Bounds on the charge dispersion of a superconducting island with Josephson energy −25 cos φ + 2.4 cos 4φ

A superconducting island has H = 4(n − g)² + V in units of its charging energy e²/2C, with V = −25 cos φ + 2.4 cos 4φ. The phase φ has period 2π, and n = −i d/dφ counts Cooper pairs, with no cut-off. The offset charge is g. V has local minima of −23.1 at φ ≈ ±0.394; a local maximum of −22.6 at φ = 0; a local maximum of 27.4 at φ = π. Bound the charge dispersion, Δ, which is the ground energy at g = ½ minus that at g = 0.

Bounds, including derived ones, are rounded outwards (lower ones down, upper ones up). The relative width of Δ's interval comes from the printed numbers.

Gauging g away makes ψ periodic at g = 0 and antiperiodic at g = ½. Let E₀ be the lowest periodic level, and E₊ and E₋ the lowest even and odd antiperiodic ones, so that Δ = min(E₊, E₋) − E₀. In z = cos φ, V = 19.2z⁴ − 19.2z² − 25z + 2.4. Each of these states has the sign of a known function G, so μₜ = ∫zᵗ Gψ dφ are moments of a positive measure (Handy and Bessis). Write (H − E)Gh = GR, with primes for d/dz. Then ∫GRψ = 0 for h = zᵗ is their recursion, and their Hankel minors are nonnegative.
For E₀, with G = 1 and μ₀ = 1:
  R = (4z² − 4)h″ + 4zh′ + (19.2z⁴ − 19.2z² − 25z + 2.4 − E)h
  19.2μₜ₊₄ − 19.2μₜ₊₂ − 25μₜ₊₁ + [0.8(5t² + 3) − E]μₜ − 4t(t − 1)μₜ₋₂ = 0
  μ₄ = (−12 + 5E + 125μ₁ + 96μ₂)/96
  μ₅ = (−32μ₁ + 5Eμ₁ + 125μ₂ + 96μ₃)/96
  μ₆ = (28 + 5E + 125μ₁ + 4μ₂ + 5Eμ₂ + 125μ₃)/96
  μ₂μ₄ − μ₃² = (−12μ₂ + 5Eμ₂ + 125μ₁μ₂ + 96μ₂² − 96μ₃²)/96 ≥ 0
For E₊, with G = cos(φ/2) and μ₀ = 1:
  R = (4z² − 4)h″ + (8z − 4)h′ + (19.2z⁴ − 19.2z² − 25z + 3.4 − E)h
  19.2μₜ₊₄ − 19.2μₜ₊₂ − 25μₜ₊₁ + [0.2(20t² + 20t + 17) − E]μₜ − 4tμₜ₋₁ − 4t(t − 1)μₜ₋₂ = 0
  μ₄ = (−17 + 5E + 125μ₁ + 96μ₂)/96
  μ₅ = (20 − 57μ₁ + 5Eμ₁ + 125μ₂ + 96μ₃)/96
  μ₆ = (23 + 5E + 165μ₁ − 41μ₂ + 5Eμ₂ + 125μ₃)/96
  μ₂μ₄ − μ₃² = (−17μ₂ + 5Eμ₂ + 125μ₁μ₂ + 96μ₂² − 96μ₃²)/96 ≥ 0
For E₋, with G = sin(φ/2) and μ₀ = 1:
  R = (4z² − 4)h″ + (8z + 4)h′ + (19.2z⁴ − 19.2z² − 25z + 3.4 − E)h
  19.2μₜ₊₄ − 19.2μₜ₊₂ − 25μₜ₊₁ + [0.2(20t² + 20t + 17) − E]μₜ + 4tμₜ₋₁ − 4t(t − 1)μₜ₋₂ = 0
  μ₄ = (−17 + 5E + 125μ₁ + 96μ₂)/96
  μ₅ = (−20 − 57μ₁ + 5Eμ₁ + 125μ₂ + 96μ₃)/96
  μ₆ = (23 + 5E + 85μ₁ − 41μ₂ + 5Eμ₂ + 125μ₃)/96
  μ₂μ₄ − μ₃² = (−17μ₂ + 5Eμ₂ + 125μ₁μ₂ + 96μ₂² − 96μ₃²)/96 ≥ 0

An h with R > 0 contradicts this, and so excludes E. For G = 1 and E = −16,
  h = −z² − z + 0.14
  h′ = −2z − 1
  h″ = −2
  R = −19.2z⁶ − 19.2z⁵ + 21.888z⁴ + 44.2z³ − 12.088z² − 25.9z + 10.576
R is positive for −1 < z < 1. Here h changes sign at z ≈ 0.124. Kept only where h < 0, so that hR < 0, the test function is a trial state of energy below E, so E₀ < −16.
For G = cos(φ/2) and E = −20,
  h = z² + 2z + 2
  h′ = 2z + 2
  h″ = 2
  R = 19.2z⁶ + 38.4z⁵ + 19.2z⁴ − 63.4z³ − 41z² + 4.8z + 30.8
R is positive for −1 < z < 1, with minimum 0.61 at z ≈ 0.857. As h > 0 too, the local energy E + R/h exceeds E, and E₊ > −20 (Barta).
The table has the best bounds found as more moments are used, each with an exactly checked h. Diagonalization guides the search for E.

moments up to | E₀ | E₊ | E₋ | Δ | seconds
z⁴ | [−23.2, 27.6] | [−22.2, 28.5] | [−22.1, 28.5] | ≤ 51.7 | 0.08
z⁶ | [−19.3, −16.4] | [−19.4, −16.7] | [−8.9, 1.6] | ≤ 2.6 | 0.09
z⁸ | [−18.7, −17.3] | [−18.47, −17.64] | [−6.9, −4.1] | ≤ 1.06 | 0.1
z¹⁰ | [−18.036, −18.001] | [−18.030, −18.006] | [−6.04, −5.80] | ≤ 0.03 | 0.1
z¹² | [−18.025, −18.012] | [−18.0211, −18.0146] | [−5.941, −5.921] | ≤ 0.0104 | 0.1
z¹⁶ | [−18.018259, −18.018218] | [−18.018123, −18.018102] | [−5.929469, −5.929413] | [0.000095, 0.000157] | 0.2
z²⁰ | [−18.018238174, −18.018238108] | [−18.018111992, −18.018111961] | [−5.929444314, −5.929444233] | [0.000126116, 0.000126213] | 0.3

The last interval for Δ has a width of 7.7×10⁻⁴ times its midpoint. At g = ½ the ground state is even about φ = 0 in this gauge, and the first excitation energy lies in [12.088667647, 12.088667759].

The same method gives Δ as the capacitance is scaled, with V and the unit of energy kept. The factors 2 and 3 were not tried, as diagonalization gives too small a Δ there.

factor | Δ
0.5 | [0.0085176, 0.0085232]
1 | [0.000126116, 0.000126213]